Lattice gas on the square-octagon lattice, with a hard core, V₃ and V₄

The infinite square-octagon lattice consists of the integer points (x, y) with exactly one coordinate divisible by 3, with metric R² = x² + y². Each site has an occupation n = 0 or 1, and H = Σ V nᵢnⱼ, counting each pair once, with couplings labelled by symmetry class. No two particles may form a pair of class 1 or 2.

class | R² | example | pairs per site
1 | 1 | (1,0) to (2,0) | 1/2
2 | 2 | (1,0) to (0,1) | 1
3 | 4 | (−1,0) to (1,0) | 1/2
4 | 5 | (2,0) to (0,1) | 2

Bound the least energy per site E₀ at each density θ from 0 to close packing, for (V₃, V₄) = (6, −1), (10, 7) and (−5, 2).

With spatial averages θ = ⟨n⟩ and P = ⟨nᵢnⱼ⟩, the energy per site is E = (1/2)V₃P₃ + 2V₄P₄. An inequality that holds in every state of a small cluster can be averaged over all the cluster's symmetry images. That makes it a linear constraint on these moments in any configuration, periodic or not. Below, a, b, c, … are the values on a cluster's sites, in order, and brackets give the classes of their pairs. Coexisting domains of two structures attain the chord between their points (θ, E). Kanamori's method proves a chord to be E₀ by writing E minus the chord as a sum of nonnegative terms.

For (6, −1), E = 3P₃ − 2P₄. A search of periodic cells suggests these structures, with moments (θ, P₃, P₄):
I: the empty lattice; (0, 0, 0); E = 0
II: particles only at (1,0), (0,2), with periods (3,3), (3,−3) (8-site cell); (1/4, 0, 1/8); E = −1/4
III: particles only where 3x + y ≡ 0, 1, 5 mod 6 (8-site cell); (1/2, 1/2, 1/2); E = 1/2

On the triangle a (−1,0), b (1,0), c (0,2) [ab in class 3; ac, bc in 4], the integer N = a+b−c has ⟨N⟩ = θ and ⟨N²⟩ = 3θ + 2P₃ − 4P₄, so N(N−1) ≥ 0 gives L₁ = θ + P₃ − 2P₄ ≥ 0.
Chord I–II is exact, as E + θ = L₁ + 2P₃ ≥ 0.
On the square a (0,−1), b (−1,0), c (1,0), d (0,1) [ab, ac, bd, cd excluded; ad, bc in 3], N = a+b+c+d has ⟨N⟩ = 4θ and ⟨N²⟩ = 4θ + 4P₃, so (N−1)(N−2) ≥ 0 gives L₂ = 1 − 4θ + 2P₃ ≥ 0.
Chord II–III is exact, as E − (3θ − 1) = L₁ + L₂ ≥ 0.
On (−1,0), (1,0) [in class 3], L₃ = ⟨a(1−b)⟩ = θ − P₃ ≥ 0.
Also 1/2 − θ = (1/2)L₂ + L₃, so III is close-packed.

So at chemical potential μ the ground state has θ = 1/4 for −1 < μ < 3. A linear program at fixed θ also bounds E₀, starting from the range that the one-site moment leaves each term alone (Fréchet's inequalities). The table gives its bound at the θ of II and III as larger clusters are admitted, and the worst gap there, relative to |E| = 1/2 of III.

θ | 1/4 | 1/2 | gap
each term alone (Fréchet) | −1/2 | −1 | 300%
plus L on ≤ 3 sites | −1/4 | −1/2 | 200%
plus L on ≤ 4 sites | −1/4 | 1/2 | 0

For (10, 7), E = 5P₃ + 14P₄. The candidates are:
I: θ = 0, E = 0
IV: particles only where x ≡ 1 mod 3 (4-site cell); (1/4, 0, 0); E = 0
V: particles only where 2x + 3y ≡ 0, 2 mod 6 (8-site cell); (3/8, 1/4, 1/8); E = 3
III: θ = 1/2, E = 19/2

Chord I–IV is exact, as E = 5P₃ + 14P₄ ≥ 0.
On a (1,0), b (2,0), c (0,1), d (3,1), e (0,2), f (1,3) [ab, ac, bd, ce, ef excluded; ad, ae, bc, cf in 4; be, df in a further class 5, with R² = 8], L₄ = ⟨bcf + ad(1−f) + f(1−a)(1−b)(1−d) + (1−a)(1−b)(1−c)(1−e)(1−f)⟩ = 1 − 4θ + 4P₄ ≥ 0.
Chord IV–V is exact, as E − (24θ − 6) = (5/2)L₂ + (7/2)L₄ ≥ 0.
On (1,0), (2,0), (0,1) [ab, ac excluded; bc in 4], (a+b+c−1)(a+b+c−2) ≥ 0 gives L₅ = 1 − 3θ + P₄ ≥ 0.
Chord V–III is exact, as E − (52θ − 33/2) = (5/2)L₂ + 14L₅ ≥ 0.
So θ = 1/4 for 0 < μ < 24 and θ = 3/8 for 24 < μ < 52. At θ = 1/2 the linear program's bound, with Fréchet's inequalities always kept, drops from 19/2 to 6 without L₅. No other single L matters there.

For (−5, 2), E = −(5/2)P₃ + 4P₄. The candidates are:
I: θ = 0, E = 0
VI: particles only where 3x + y ≡ 0 mod 6 (8-site cell); (1/4, 1/4, 0); E = −5/8
VII: particles only at (0,−1), (2,0), (4,0), (0,1), (2,3), (4,3), with periods (6,0), (0,6) (16-site cell); (3/8, 3/8, 1/8); E = −7/16
III: θ = 1/2, E = 3/4

Chord I–VI is exact, as E + (5/2)θ = (5/2)L₃ + 4P₄ ≥ 0.
Chord VI–VII is exact, as E − ((3/2)θ − 1) = (5/2)L₃ + L₄ ≥ 0.
Chord VII–III is exact, as E − ((19/2)θ − 4) = (5/2)L₃ + 4L₅ ≥ 0.
So θ = 1/4 for −5/2 < μ < 3/2 and θ = 3/8 for 3/2 < μ < 19/2. At θ = 1/2 the linear program's bound drops from 3/4 to −1/4 without L₅. No other single L matters there.

The searches whose results were kept took 0.07 s, with candidate clusters and inequalities already listed.